The bottom of a frustrated band on an infinite decorated chain of four sites per cell

The operator cᵢ† puts a particle on site i. H is the sum of h over all shifts of the site numbers by multiples of 4. Enclose the lowest one-particle energy E₀ for
  (a) h = (−c₁†c₄ − c₁†c₆ − c₂†c₄ + c₂†c₆ − c₃†c₄ − 2c₄†c₅ − 2c₄†c₆ − c₄†c₇ + h.c.) − c₂†c₂ − c₄†c₄
  (b) h = (c₁†c₄ − 2c₁†c₆ + c₂†c₄ + c₂†c₆ + c₃†c₄ − 2c₄†c₅ − 2c₄†c₆ − 2c₄†c₇ + h.c.) + 2c₁†c₁
  (c) h = (−c₁†c₄ + c₁†c₆ + c₂†c₄ − 2c₂†c₆ − 2c₃†c₄ − c₄†c₅ − c₄†c₆ − c₄†c₇ + h.c.)
  (d) h = (−2c₁†c₄ − c₁†c₆ − c₂†c₄ + 2c₂†c₆ − c₃†c₄ − c₄†c₅ + 2c₄†c₆ − 2c₄†c₇ + h.c.) + 2c₁†c₁ + 2c₄†c₄

Bounds are rounded outwards (lower ones down, upper ones up). Percentages come from the rounded numbers as printed.

(a) For amplitudes that gain a phase z = exp(ik) per cell, H becomes
  [0, −z, 0, −1 − 2z⁻¹]
  [−z⁻¹, −1 + z + z⁻¹, 0, −1 − 2z⁻¹]
  [0, 0, 0, −1 − z⁻¹]
  [−1 − 2z, −1 − 2z, −1 − z, −1]
Making every hopping negative can only lower E₀, as replacing ψ by |ψ| shows. The least ratio Hψ/ψ of any positive ψ is then a lower bound (Barta). With all hoppings negative and z = 1, (5, 8, 3, 8) goes to (−32, −53, −16, −53), so E₀ ≥ −53/8 ≥ −6.63.

With the true signs, and x = cos k in [−1, 1], the leading minors of H + 5.5 are
  5.5
  11x + 23.75 ≥ 12.75, least at x = −1
  60.5x + 130.625 ≥ 70.125, least at x = −1
  −110x² − 127.25x + 265.3125 ≥ 28.0625, least at x = 1
The last is never negative and the others are positive, so by Sylvester's criterion E₀ ≥ −5.5. But det(H + 5.4) = −108x² − 130.192x + 230.6576 is −7.5344 at x = 1, so a level lies below −5.4.

Hence −5.5 ≤ E₀ ≤ −5.4, a gap of 2.0% of the upper bound's depth below the spectrum's mean (at −1/2). Numerically (uncertified) E₀ ≈ −5.4219, so the lower bound has 78% of the slack.

(b) Now H(z) is
  [2, −2z, 0, 1 − 2z⁻¹]
  [−2z⁻¹, z + z⁻¹, 0, 1 − 2z⁻¹]
  [0, 0, 0, 1 − 2z⁻¹]
  [1 − 2z, 1 − 2z, 1 − 2z, 0]
With all hoppings negative and z = 1, (5, 8, 4, 8) goes to (−30, −50, −24, −51), so E₀ ≥ −51/8 ≥ −6.38.

With the true signs, the leading minors of H + 5 are
  7
  14x + 31 ≥ 17, least at x = −1
  70x + 155 ≥ 85, least at x = −1
  176x² + 494x + 320 ≥ 2, least at x = −1
So E₀ ≥ −5. But det(H + 4.9) = 172.8x² + 465.858x + 277.5881 is −15.4699 at x = −1, so a level lies below −4.9.

Hence −5 ≤ E₀ ≤ −4.9, a gap of 1.9% of the upper bound's depth below the spectrum's mean (at 1/2). Numerically E₀ ≈ −4.9892, so the upper bound has 89% of the slack.

(c) Now H(z) is
  [0, z, 0, −1 − z⁻¹]
  [z⁻¹, −2z − 2z⁻¹, 0, 1 − z⁻¹]
  [0, 0, 0, −2 − z⁻¹]
  [−1 − z, 1 − z, −2 − z, 0]
With all hoppings negative and z = 1, (3, 7, 3, 5) goes to (−17, −41, −15, −29), so E₀ ≥ −41/7 ≥ −5.86.

With the true signs, the leading minors of H + 4.4 are
  4.4
  −17.6x + 18.36 ≥ 0.76, least at x = 1
  −77.44x + 80.784 ≥ 3.344, least at x = 1
  88x² − 290.976x + 203.8096 ≥ 0.8336, least at x = 1
So E₀ ≥ −4.4. But det(H + 4.3) = 86x² − 267.588x + 179.1801 is −2.4079 at x = 1, so a level lies below −4.3.

Hence −4.4 ≤ E₀ ≤ −4.3, a gap of 2.3% of the upper bound's depth below the spectrum's mean (at 0). Numerically E₀ ≈ −4.3769, so the upper bound has 77% of the slack.

(d) Now H(z) is
  [2, −z, 0, −2 − z⁻¹]
  [−z⁻¹, 2z + 2z⁻¹, 0, −1 + 2z⁻¹]
  [0, 0, 0, −1 − 2z⁻¹]
  [−2 − z, −1 + 2z, −1 − 2z, 2]
With all hoppings negative and z = 1, (3, 8, 3, 5) goes to (−17, −50, −15, −32), so E₀ ≥ −32/5 = −6.4.

With the true signs, the leading minors of H + 5.4 are
  7.4
  29.6x + 38.96 ≥ 9.36, least at x = −1
  159.84x + 210.384 ≥ 50.544, least at x = −1
  −226.4x² + 814.176x + 1070.4416 ≥ 29.8656, least at x = −1
So E₀ ≥ −5.4. But det(H + 5.3) = −222.8x² + 769.388x + 988.8761 is −3.3119 at x = −1, so a level lies below −5.3.

Hence −5.4 ≤ E₀ ≤ −5.3, a gap of 1.6% of the upper bound's depth below the spectrum's mean (at 1). Numerically E₀ ≈ −5.3104, so the lower bound has 90% of the slack.